Ground-state conditions that use the Hamiltonian: one C–H σ bond and one C–Se σ bond of methaneselenol with its C–Se–H6 angle at 145°

Methaneselenol (CH₄Se, SMILES C[SeH]), with its C–Se–H6 angle set to 145°. Bond lengths in Å: C–Se 1.96; C–H4 1.09. We keep 4 electrons in 4 localized RHF/def2-SVP orbitals, and freeze the other 40. Filled in the mean field: 1 = σ(C–H4), 2 = σ(C–Se). Empty: 3 = σ*(C–Se), 4 = σ*(C–H4).

H = Σ h_pq E_pq + ½ Σ (pq|rs)(E_pq E_rs − δ_qr E_ps), where E_pq = a_p†a_q + b_p†b_q, and a and b annihilate up and down electrons. Our bounds are for this finite model, defined by these rounded integrals, with h_pq = h_qp, (pq|rs) = (qp|rs) = (rs|pq) and all others zero. All energies are in millihartree.
h11 = −2114, h22 = −1894, h33 = −1338, h44 = −1229, h12 = −122, h13 = −44, h14 = −140, h23 = −235, h24 = −40, h34 = −45
(11|11) = 699, (11|22) = 359, (11|33) = 397, (11|44) = 633, (22|22) = 548, (22|33) = 486, (22|44) = 357, (33|33) = 489, (33|44) = 395, (44|44) = 629
(12|12) = 15, (13|13) = 22, (14|14) = 151, (23|23) = 122, (24|24) = 14, (34|34) = 21
(11|12) = 17, (11|13) = 3, (11|14) = 2, (11|23) = 111, (11|24) = 25, (11|34) = 6, (22|12) = 21, (22|13) = 26, (22|14) = 75, (22|23) = 28, (22|24) = 1, (22|34) = 6, (33|12) = 18, (33|13) = 17, (33|14) = 92, (33|23) = 68, (33|24) = 2, (33|34) = −2, (44|12) = 11, (44|14) = −13, (44|23) = 114, (44|24) = 19
(12|13) = 16, (12|14) = 11, (12|23) = 10, (12|24) = 11, (12|34) = 13, (13|14) = 8, (13|23) = 2, (13|24) = 12, (13|34) = 18, (14|23) = 43, (14|24) = −5, (14|34) = −5, (23|24) = 5, (23|34) = −4, (24|34) = 15

We want to raise a lower bound on the energy E of the lowest singlet by using that it is an eigenstate, and not just any state. The variational 2-RDM (two-electron reduced density matrix) lower bound, or bootstrap, is a semidefinite program. Its unknowns are the one- and two-body moments (expectation values), and it minimizes ⟨H⟩ under conditions that the true state meets. The moments that it finds, the minimizer, need not be those of any state. They can be taken real, and averaged over spin rotations. They obey the sum rules ⟨N⟩ = 4, ⟨E_pq N⟩ = 4⟨E_pq⟩ and ⟨S²⟩ = 0, with ⟨b_p†a_q S₊⟩ = 0 since S₊ = Σ a_p†b_p annihilates a singlet. The usual conditions are ⟨O†O⟩ ≥ 0 for every O that removes two electrons (the P condition), adds two (Q) or moves one (G), and each splits into a singlet and a triplet block by the spin of O. We first tried the removal, attachment and spin-flip conditions below on top of P, Q and G, with thresholds just under the exact ones, but together they closed under 1% of the gap. So, to give them more to do, we start with P and Q alone. At each step we try further conditions, going on to larger ones, up to a limit, if none gains much. We shortlist them by their results, and from that list keep the cheapest that gains at least two thirds as much as the best.

For orbital 1, say, α1 = a1†a1, β1 = b1†b1, α1′ = 1 − α1, n1 = E11, m1 = 2 − n1, S1 is its spin, and z1, s1 and d1 project on zero, single and double occupation. A configuration lists the number of electrons in each orbital. The upper bound comes from a trial state, here the lowest singlet eigenvector, at −5392.163. Its main configurations, with their weights rounded down, are 2200 98.0%, 2020 0.99%, 0202 0.75%, 1111 0.16%. Numbers are computed in floating point unless they are called proved. Proved bounds are rounded outwards. Unproved energies and gains can be off by 1 in their last digit, as we round them so that they add up. Working uses the printed numbers, an expectation value given without working uses the unrounded moments, and a 0 may be a small number rounded.

If O takes the state into sectors whose energies are all at least E + Δ, then ⟨O†[H, O]⟩ ≥ Δ⟨O†O⟩. With O a combination of single annihilators (removal) or creators (attachment), this is a matrix condition on the two-body moments, as in the extended Koopmans theorem. For spin flips, O is a combination of the a_p†b_q, and we add the same inequality for O†, which cancels the three-body terms.

We need proved thresholds Δ. The trial state proves E ≤ −5392.162, and P, Q and G prove these bounds on the neighbouring sectors, all rounded outwards.
Removing an electron gives a doublet, at least −4808.411. So removal energies are at least −4808.411 − (−5392.162) ≥ 583.
Adding an electron gives a doublet, at least −5117.941. So attachment energies are at least −5117.941 − (−5392.162) ≥ 274.
Flipping a spin gives a triplet, at least −5030.946. So spin-flip energies are at least −5030.946 − (−5392.162) ≥ 361.

Step 1. P and Q give −5424.854, which leaves a gap of 32.691. We show a few of the moments, rounded, in units of 10⁻³. We mostly pick ones that differ a lot from the trial state's, or that a test below depends on.
moment | meaning | trial state | minimizer
m2 | holes in σ(C–Se) | 22 | 40
m1n3 | holes in σ(C–H4) times electrons in σ*(C–Se) | 3 | 79
m2n4 | holes in σ(C–Se) times electrons in σ*(C–H4) | 2 | 79
n3n4 | electrons in σ*(C–Se) times electrons in σ*(C–H4) | 2 | 70
E41² | a pair from σ(C–H4) to σ*(C–H4) | −174 | −303
E31E42 | electrons from σ(C–H4) to σ*(C–Se) and from σ(C–Se) to σ*(C–H4) | 2 | 310
E41E32 | electrons from σ(C–H4) to σ*(C–H4) and from σ(C–Se) to σ*(C–Se) | −72 | −522
Against the trial state, the minimizer changes the terms of H that move no electrons by +31.86. Among the others, it saves most on moving two electrons from σ(C–H4) and σ(C–Se) to σ*(C–Se) and σ*(C–H4) (−31.36), then a pair from σ(C–H4) to σ*(C–H4) (−19.54), then a pair from σ(C–Se) to σ*(C–Se) (−12.67).
With K = n3 + n4 electrons excited, ⟨K(K − 1)⟩/⟨K⟩ would be 1 for double excitations alone. It is 1.02 in the trial state and 2.98 in the minimizer, whose excitations come in larger bunches.

The largest Δ at which each condition holds in the trial state is 599 for removal, 280 for attachment and 430 for spin flips, and in the minimizer 580, 244 and 159. That leaves out the eigenvectors of the right-hand side's matrix with eigenvalues under 0.0001.

At each step we search separately for broken removal, attachment and spin-flip inequalities, and reserve up to two numbered tests for them in this step, and up to one in each later step, even if other kinds of test promise more. To find the other numbered tests, we scan thousands of simple inequalities at the minimizer, and pick a few that it breaks, favouring short ones with a large estimated gain.

(1) This tests the energy of flipping a spin in σ(C–H4), σ(C–Se), σ*(C–Se) and σ*(C–H4), with O = a1†b2 + a4†b3. We write out the commutator's largest terms, with the moments as plain numbers, and add the others last.
⟨[O†, [H, O]]⟩ = ⟨(211/3) E41E32 − 120 E41² − 91 E32² − (211/3) E31E42 + 211 m1n4 − 162.75 m2n4 − 126.75 m1n3 + …⟩ = (211/3)(−0.5221) − 120(−0.3034) − 91(−0.3029) − (211/3)(0.3101) + 211(0.0785) − 162.75(0.0785) − 126.75(0.0786) + 3.86 ≈ 3.13
⟨O†O + OO†⟩ = ⟨½ m1 + ½ m2 + ½ n3 + ½ n4 − ½ m1m2 − ½ n3n4 + ⅔ S1·S2 + ⅔ S3·S4 − ⅔ E21E43 − (4/3) E41E23⟩ = 0.0165
With Δ = 361, ⟨[O†, [H, O]]⟩ − Δ⟨O†O + OO†⟩ = 3.13 − 361(0.0165) ≈ −2.83, which is impossible. The trial state gives 28.39. Mixing in 2.83/31.22 ≈ 9% of the trial state would repair it, so alone it can close at most that much of the gap.

(2) This tests the energy of adding an electron to σ(C–Se) and σ*(C–Se), with O = 3 a2† − 2 a3†.
⟨O†[H, O]⟩ = ⟨1142 + 2618.5 m2n3 − 4506.5 m2 − 505 E32² + 221.5 E41E32 − 4764 z2 + 1255.5 m2n4 + …⟩ = 1142 + 2618.5(0.0787) − 4506.5(0.0396) − 505(−0.3029) + 221.5(−0.5221) − 4764(0.0235) + 1255.5(0.0785) + (−124.13) ≈ 1069.41
⟨O†O⟩ = ⟨4 + (9/2) m2 − 2 n3 + 6 E32⟩ = 4.2581
With Δ = 274, ⟨O†[H, O]⟩ − Δ⟨O†O⟩ = 1069.41 − 274(4.2581) ≈ −97.31, which is impossible. The trial state gives 40.63. So alone it can close at most 97.31/137.94 ≈ 71% of the gap.

Erdahl's T2 condition is ⟨O†O + OO†⟩ ≥ 0 for any sum O of products of a creator followed by two annihilators. The three-body terms cancel.
(3) This tests the amplitude for moving a pair from σ(C–Se) to σ*(C–Se) with the T2 operators u = b3†b2a4 and v = a2†a3a4, writing (u,v) for ⟨u†v + vu†⟩.
(u,u) = ⟨β2β3′α4 + β2′β3α4′⟩ = ⟨α4 + β2′β3 − β2′α4 − β3α4⟩ = 20 + 20 − 20 − 16 = 4
(v,v) = ⟨α2′α3α4 + α2α3′α4′⟩ = ⟨1 − α2′ − α3 − α4 + α2′α3 + α2′α4 + α3α4⟩ = 1000 − 20 − 20 − 20 + 20 + 20 + 20 = 1000
(u,v) = ⟨a3†b3†b2a2⟩ = −151
For O = 8u + v, (O,O) = 64(4) + 1000 + 16(−151) = −1160, which is impossible. The trial state gives 534.

T1 is like T2, but for products of three annihilators. Three sets in braces give the orbitals for each of O's three factors.
A condition's cost is its number of Lagrange multipliers: one for an equation or inequality, and r(r + 1)/2 for each spin block with r rows, which makes 424 for P, Q and G. Its least eigenvalue is that of its matrix at the current minimizer, in the moments' units, with a row for each distinct product of operators. Its gain is the rise in the bound when we add it and solve again.
To search for good orbitals for a type of condition, we estimate the gains of many choices, solve with up to three of the most promising, and list the best. Other candidates may just take the orbitals of a numbered test. In all we solve with 11 conditions, and list 10.
condition | cost | least eigenvalue | gain
(2) alone | 1 | – | 0.856
(1) alone | 1 | – | 0.464
(3) with any coefficients | 3 | −18 | 8.225
attachment energies ≥ 274 | 10 | – | 1.069
removal energies ≥ 583 | 10 | – | 0.015
(3) for every choice of orbitals | 24 | – | 9.015
T1 on {1,3}{2,4}{2,4} | 39 | −35 | 23.524
triplet G | 136 | −9.1 | 1.094
spin-flip energies ≥ 361 | 136 | – | 0.987
singlet G | 136 | −133 | 29.465
We keep T1 on {1,3}{2,4}{2,4}, and the gap falls to 9.167.

Step 2. The unit is now 10⁻⁴.
moment | meaning | trial state | minimizer
m1n3 | holes in σ(C–H4) times electrons in σ*(C–Se) | 29 | 205
m2n4 | holes in σ(C–Se) times electrons in σ*(C–H4) | 24 | 195
S1·S3 | spin correlation of σ(C–H4) and σ*(C–Se) | 4 | 39
E41E23 | electrons from σ(C–H4) to σ*(C–H4) and from σ*(C–Se) to σ(C–Se) | 132 | −309
E41E32 | electrons from σ(C–H4) to σ*(C–H4) and from σ(C–Se) to σ*(C–Se) | −715 | −1920
⟨K(K − 1)⟩/⟨K⟩ is 1.49, against 1.02 in the trial state.

(4) This tests the amplitude for moving a pair from σ(C–Se) to σ*(C–Se) with the T2 operators u = b3†a1a3, v = b3†a2a4 and w = b2†a3a4.
(u,u) = ⟨α1α3β3′ + α1′α3′β3⟩ = ⟨α3 − α1′α3 + α1′β3 − α3β3⟩ = 153 − 38 + 64 − 147 = 32
(v,v) = ⟨α2β3′α4 + α2′β3α4′⟩ = ⟨α4 + α2′β3 − α2′α4 − β3α4⟩ = 125 + 130 − 46 − 46 = 163
(w,w) = ⟨β2′α3α4 + β2α3′α4′⟩ = ⟨1 − β2′ − α3 − α4 + β2′α3 + β2′α4 + α3α4⟩ = 10000 − 161 − 153 − 125 + 130 + 52 + 37 = 9780
(u,v) = ⟨a2†a4†a3a1⟩ = 95
(u,w) = ⟨a4†b3†b2a1⟩ = −557
(v,w) = ⟨−a3†b3†b2a2⟩ = 1152
For O = 9u − 7v + w, (O,O) = 81(32) + 49(163) + 9780 − 126(95) + 18(−557) − 14(1152) = −17765, which is impossible. The trial state gives 6656.

(5) The spin of σ(C–H4) can couple to σ*(C–Se) only while that holds one electron, and S1·S3 is −¾ in a singlet and ¼ in a triplet. So S1·S3 ≤ ¼ s3.
⟨¼ s3 − S1·S3⟩ = ¼(12) − 39 = −36, which is impossible. The trial state gives 0.9.

The stability condition is ⟨[O†, [H, O]]⟩ ≥ 0 for every combination O of the E_pq, which keeps N and S and so can't lower the energy.
We solve with 12 conditions, and list 10.
condition | cost | least eigenvalue | gain
(4) with any coefficients | 6 | −145 | 2.571
attachment energies ≥ 274 | 10 | – | 0.767
removal energies ≥ 583 | 10 | – | 0.000
(5) for every choice of orbitals | 12 | – | 0.356
(4) for every choice of orbitals | 24 | – | 2.332
T1 on {1,4}{1,4}{2,3} | 39 | −164 | 4.022
spin-flip energies ≥ 361 | 136 | – | 0.012
triplet G | 136 | −83 | 1.379
stability condition | 136 | – | 0.000
singlet G | 136 | −423 | 7.899
The last addition has cut the gain of spin-flip energies ≥ 361 from 0.987 to 0.012. We keep singlet G, and the gap falls to 1.268.

Step 3.
moment | meaning | trial state | minimizer
d3 | σ*(C–Se) doubly occupied | 102 | 117
m1n3 | holes in σ(C–H4) times electrons in σ*(C–Se) | 29 | 173
n3n4 | electrons in σ*(C–Se) times electrons in σ*(C–H4) | 22 | 144
S3·S4 | spin correlation of σ*(C–Se) and σ*(C–H4) | −9 | −10
E31² | a pair from σ(C–H4) to σ*(C–Se) | −239 | −740
⟨K(K − 1)⟩/⟨K⟩ is 1.66, against 1.02 in the trial state.

(6) X = α3 + α4 − β3 takes integer values, so X(X − 1) ≥ 0.
⟨½X(X − 1)⟩ = ⟨β3 − α3β3 + α3α4 − β3α4⟩ = 115 − 117 + 33 − 40 = −9, which is impossible. The trial state gives 3.9. So alone it can close at most 9/12.9 ≈ 70% of the gap.

We can ask that a few orbitals have a positive reduced density matrix, with only the electron numbers and spins that the other orbitals can complete. Its higher moments are new unknowns, shared with any other condition on those orbitals. A density matrix has a row for each allowed state. Higher moments are chosen to make the least eigenvalue as large as possible, even where kept conditions share them.
condition | cost | least eigenvalue | gain
(6) alone | 1 | – | 0.135
removal energies ≥ 583 | 10 | – | 0.000
attachment energies ≥ 274 | 10 | – | 0.000
T1 on {1}{3}{2,4} | 13 | −23 | 0.288
density matrix of {3,4} | 15 | −2.3 | 0.135
spin-flip energies ≥ 361 | 136 | – | 0.000
triplet G | 136 | −48 | 0.547
We keep triplet G, and the gap falls to 0.721.

Step 4. The unit is now 10⁻⁵.
moment | meaning | trial state | minimizer
z1 | σ(C–H4) empty | 785 | 856
m1m2 | holes in σ(C–H4) times holes in σ(C–Se) | 218 | 392
m1n3 | holes in σ(C–H4) times electrons in σ*(C–Se) | 286 | 482
S1·S4 | spin correlation of σ(C–H4) and σ*(C–H4) | −88 | −74
E41² | a pair from σ(C–H4) to σ*(C–H4) | −17396 | −17893
Against the trial state, the minimizer changes the terms of H that move no electrons by +0.85. Among the others, it saves most on moving a pair from σ(C–H4) to σ*(C–H4) (−0.75), then a pair from σ(C–Se) to σ*(C–Se) (−0.61), then a pair from σ(C–H4) to σ*(C–Se) (−0.36).

(7) The spin of σ(C–H4) can't pair fully with σ(C–Se) and σ*(C–H4) at once. They have spin j ≤ 1, and its product with a spin ½ is at least −(j + 1)/2. So S1·(S2 + S4) ≥ −s1.
⟨s1 + S1·S2 + S1·S4⟩ = 100 + (−63) + (−74) = −37, which is impossible. The trial state gives 6.6. So alone it can close at most 37/43.6 ≈ 85% of the gap.

(8) W = S1·S4 − S1·S3 vanishes unless σ(C–H4) has an unpaired electron. If only orbital 4 has one too, W ≥ −¾, and if only 3 has, W ≥ −¼. If both have, W is 0 in the quartet and ±½√3 in the doublets. So, rounding down, W ≥ −⅞ s1.
⟨⅞ s1 + S1·S4 − S1·S3⟩ = ⅞(100) + (−74) − 62 = −48.5, which is impossible. The trial state gives 32. So alone it can close at most 48.5/80.5 ≈ 60% of the gap.

Braces limit O to some orbitals.
We solve with 20 conditions, and list 12.
condition | cost | least eigenvalue | gain
(7) alone | 1 | – | 0.061
(8) alone | 1 | – | 0.052
T1 on {1}{2}{1,3} | 7 | −40 | 0.079
attachment energies ≥ 274 | 10 | – | 0.000
removal energies ≥ 583 | 10 | – | 0.000
(7) for every choice of orbitals | 12 | – | 0.061
(8) for every choice of orbitals | 24 | – | 0.052
T1 on {1,2,3} | 37 | −48 | 0.227
T1 on {1,2}{1,2}{1,3,4} | 58 | −87 | 0.508
density matrix of {1,2,4} | 78 | −7.7 | 0.402
T2 on {2,3,4}†{3}{1,2} | 99 | −43 | 0.223
spin-flip energies ≥ 361 | 136 | – | 0.000
We keep T1 on {1,2}{1,2}{1,3,4}, and the gap falls to 0.213.

Step 5.
moment | meaning | trial state | minimizer
m2n3 | holes in σ(C–Se) times electrons in σ*(C–Se) | 4207 | 4287
S1·S2 | spin correlation of σ(C–H4) and σ(C–Se) | −86 | −111
S3·S4 | spin correlation of σ*(C–Se) and σ*(C–H4) | −86 | −107
E31E34 | electrons from σ(C–H4) to σ*(C–Se) and from σ*(C–H4) to σ*(C–Se) | 10 | −19
E31E42 | electrons from σ(C–H4) to σ*(C–Se) and from σ(C–Se) to σ*(C–H4) | 211 | −673

(9) This tests the amplitude for moving two electrons from σ(C–H4) and σ*(C–Se) to σ(C–Se) and σ*(C–H4) with the T1 operators u = b1a2a4, v = a2a3b3, w = a1b1a3 and x = a2a4b4.
(u,u) = ⟨β1α2α4 + β1′α2′α4′⟩ = ⟨α4 + β1′α2′ − β1′α4 − α2′α4⟩ = 132
(v,v) = ⟨α2α3β3 + α2′α3′β3′⟩ = ⟨α2′ − α2′α3 − α2′β3 + α3β3⟩ = 16
(w,w) = ⟨α1β1α3 + α1′β1′α3′⟩ = ⟨α3 + α1′β1′ − α1′α3 − β1′α3⟩ = 1758
(x,x) = ⟨α2α4β4 + α2′α4′β4′⟩ = ⟨α2′ − α2′α4 − α2′β4 + α4β4⟩ = 1761
(u,v) = ⟨a3†b3†b1a4⟩ = −9
(u,w) = ⟨−a2†a4†a3a1⟩ = 473
(u,x) = ⟨−b4†b1α2′ + b4†b1α4⟩ = 81
(v,w) = ⟨−a2†b3†b1a1⟩ = 4
(v,x) = ⟨a4†b4†b3a3⟩ = 129
(w,x) = 0
For O = 11u + 8v − 3w − x, (O,O) = 121(132) + 64(16) + 9(1758) + 1761 + 176(−9) − 66(473) − 22(81) − 48(4) − 16(129) + 6(0) = −2261, which is impossible. The trial state gives 2011. So alone it can close at most 2261/4272 ≈ 53% of the gap.

T2′ extends T2 by letting each of its two squares add its own single annihilators, on any of the same orbitals, to O.
We solve with 11 conditions, and list 8.
condition | cost | least eigenvalue | gain
(9) alone | 1 | – | 0.006
removal energies ≥ 583 | 10 | – | 0.000
attachment energies ≥ 274 | 10 | – | 0.000
(9) for every choice of orbitals | 24 | – | 0.007
density matrix of {1,2,4} | 78 | −1.8 | 0.041
T2′ on {1,2} | 81 | 27 | 0.000
T1 on {1,3}{1,4}{1,2,3} | 101 | −33 | 0.120
spin-flip energies ≥ 361 | 136 | – | 0.000
We keep T1 on {1,3}{1,4}{1,2,3}, and the gap falls to 0.093.

How much does the threshold matter? The least attachment energy, from the sectors' lowest eigenvalues, is 275.4. We impose the attachment condition with several thresholds, valid or not.
Δ | bound at the start | with our other additions
74 | −5424.854 | −5392.256
274 | −5423.785 | −5392.256
285 | −5422.459 | −5392.210
300 | −5417.986 | −5389.693
380 | over 100 above the trial state | over 100 above the trial state
From Δ = 300 on, a result lies above the trial state's −5392.163. So a threshold that is only guessed can give a false bound.

Our five additions cost 470. Leaving out each addition in turn would lose 0.001, 5.030, 0.146, 0.040 and 0.120. For comparison, P, Q and G leave 0.822 alone, or 0.000 with all of T2′.

For the conditions that we kept, the Lagrange multipliers write H as a constant plus terms with nonnegative expectation values (a sum-of-squares certificate, too long to print). Rounding them and the trial state, checking in exact arithmetic and rounding the result outwards proves −5392.257 ≤ E ≤ −5392.162.
Evaluating the certificate in the trial state shows where the remaining gap is, rounded so as to add up: 0.025 in P, 0.011 in Q, 0.003 in T1 on {1,3}{2,4}{2,4}, 0.034 in singlet G, 0.005 in triplet G, 0.008 in T1 on {1,2}{1,2}{1,3,4} and 0.007 in T1 on {1,3}{1,4}{1,2,3}.